Zero-point energy of ²⁷Al¹²⁰Sn from local energies

The ⁴Σ⁻ state of ²⁷Al¹²⁰Sn, not rotating and with electron spin ignored, is modelled in cm⁻¹ on the whole line by

H = −1.102 d²/dx² + V, V = 16510y² + 100y³ + 1400y⁴, y = 1 − e⁻ˣ < 1.

Here x = 1.2(r − 2.654) for a bond length r in Å, and the reduced mass 22.025 u gives the kinetic coefficient K = 1.102. V was fitted to CCSD(T)/def2-TZVPP energies from 2.41 to 3.11 Å (rms error 1 cm⁻¹ about its unrounded minimum) and made to keep a single well outside that range; the rounded numbers define H.

Enclose the lowest eigenvalue E₀, and test the spectroscopic formulas for ²⁷Al¹²⁰Sn against it. All claims are about this model, not about experiment.

Bounds, including any figure marked "at least", are rounded outwards (lower ones down, upper ones up). Slacks and percentages come from the printed numbers.

Expanding, V = 16510(x² − 0.9939x³ + 0.659x⁴ + …). Perturbation theory then gives levels Y₀₀ + ωₑ(v + ½) − ωₑxₑ(v + ½)², with ωₑ = 2√(1.102·16510) = 269.770421, ωₑxₑ = 0.951894 and Dunham's constant Y₀₀ = 0.034199.

A Morse curve D(y − η)² has levels (2v + 1)√(KD)(1 − η) − K(v + ½)². With D = 16520 and η = −1.3×10⁻⁵, V minus that curve is about −2.792×10⁻⁶ − 0.4295y − 10y² + 100y³ + 1400y⁴, which is at least −0.026 (lowest at y = 0.050). So

E₀ ≥ √(1.102·16520)·1.000013 − 1.102/4 − 0.026 ≥ 134.626.

For A = d/dx + W(y), H = K A†A + U with U = V − KW² + K(1 − y)dW/dy, so E₀ ≥ min U. A linear W repeats the Morse comparison. A term wy² in W would cancel the 100y³ at w ≈ 0.371, and keeps U bounded below for |w| < √(1400/1.102) = 35.6. Take

W = −0.497 + 122.44y + 0.36y²,
U ≈ 134.6567 − 0.01613y − 11.09y² + 2.851y³ + 1400y⁴.

U has minima 134.6350 at y = −0.063 and 134.6344 at y = 0.063, so E₀ ≥ 134.634. That removes 15% of the Morse bound's slack. It is still 0.047 under the best upper bound below, 134.6811667. In an uncertified grid solution the discarded K⟨A†A⟩ accounts for 4.6×10⁻⁵ cm⁻¹, and the rest is the mean of U above the bound.

From above, take φ = exp(−122x − 122.5e⁻ˣ). Integrating by parts, 245⟨yⁿ⁺¹⟩ = (1 − n)⟨yⁿ⟩ + n⟨yⁿ⁻¹⟩, so ⟨y⟩ = 0.004082, ⟨y²⟩ = 0.00408163265, ⟨y³⟩ = 1.6660×10⁻⁵ and ⟨y⁴⟩ = 4.98432×10⁻⁵. The kinetic energy is 1.102·122/2, and

E₀ ≤ ⟨H⟩ ≈ 67.2220000 + 67.3877551 + 0.0016660 + 0.0697804, at most 134.681202.

The local energy Hφ/φ ≈ 134.72 − 26.89y² + 100y³ + 1400y⁴ has variance σ² = 0.020125. Also V ≥ 16500y², which puts E₁ above 402. Temple's inequality, E₀ ≥ ⟨H⟩ − σ²/(E₁ − ⟨H⟩), then lowers ⟨H⟩ by 0.020125/(402 − 134.681202) ≈ 0.0000753, to E₀ ≥ 134.681126.

Now multiply φ by a polynomial F(y). Any positive ψ gives Barta's bound E₀ ≥ min Hψ/ψ, which is the factorization with W = −ψ′/ψ; a linear program chooses F for it. Temple's bound uses the F of lowest energy (Ritz's). Each slack is the distance below 134.6811667, relative to the anharmonic shift |E₀ − ωₑ/2| = 0.204.

degree ≤ | Barta | slack | Temple | slack | Ritz (upper) | time
0 | 134.44 | 118% | 134.681126 | 0.020% | 134.681202 | 200 ms
2 | 134.629 | 26% | 134.681126 | 0.020% | 134.681182 | 400 ms
4 | 134.631 | 25% | 134.6811658 | 0.00044% | 134.6811670 | 500 ms
6 | 134.6796 | 0.77% | 134.6811666 | 4.9×10⁻⁵% | 134.6811667 | 800 ms
8 | 134.681125 | 0.020% | 134.6811666 | 4.9×10⁻⁵% | 134.6811667 | 2.8 s

Barta's certificate for degree ≤ 6 is F = 1 − 0.0026644y + 0.01806y² − 0.0985y³ − 1.379y⁴ − 0.932y⁵ + 1.4y⁶. Its local energy dips to 134.67965 at y = −0.126, 134.67963 at y = −0.011 and 134.67962 at y = 0.097, while φ has an rms width of 0.064 in y. Sturm's theorem shows that neither F nor (H − 134.6796)(Fφ)/φ has a root with y ≤ 1.

No Barta bound in the table passes Temple's for φ alone. For ²⁷Al¹²⁰Sn the best enclosure is 134.6811666 ≤ E₀ ≤ 134.6811667 cm⁻¹. Hence ωₑ/2 = 134.885 is too high by at least 0.20, ωₑ/2 − ωₑxₑ/4 = 134.6472 is too low by at least 0.033 and ωₑ/2 − ωₑxₑ/4 + Y₀₀ = 134.681436 is too high by at least 0.00026.

Gaps and ratios use the printed bounds unless stated. Intermediate decimals and uncertified values are each rounded from full precision. The final lower bound is the table's at degree 6, and the worked certificates are lower rungs.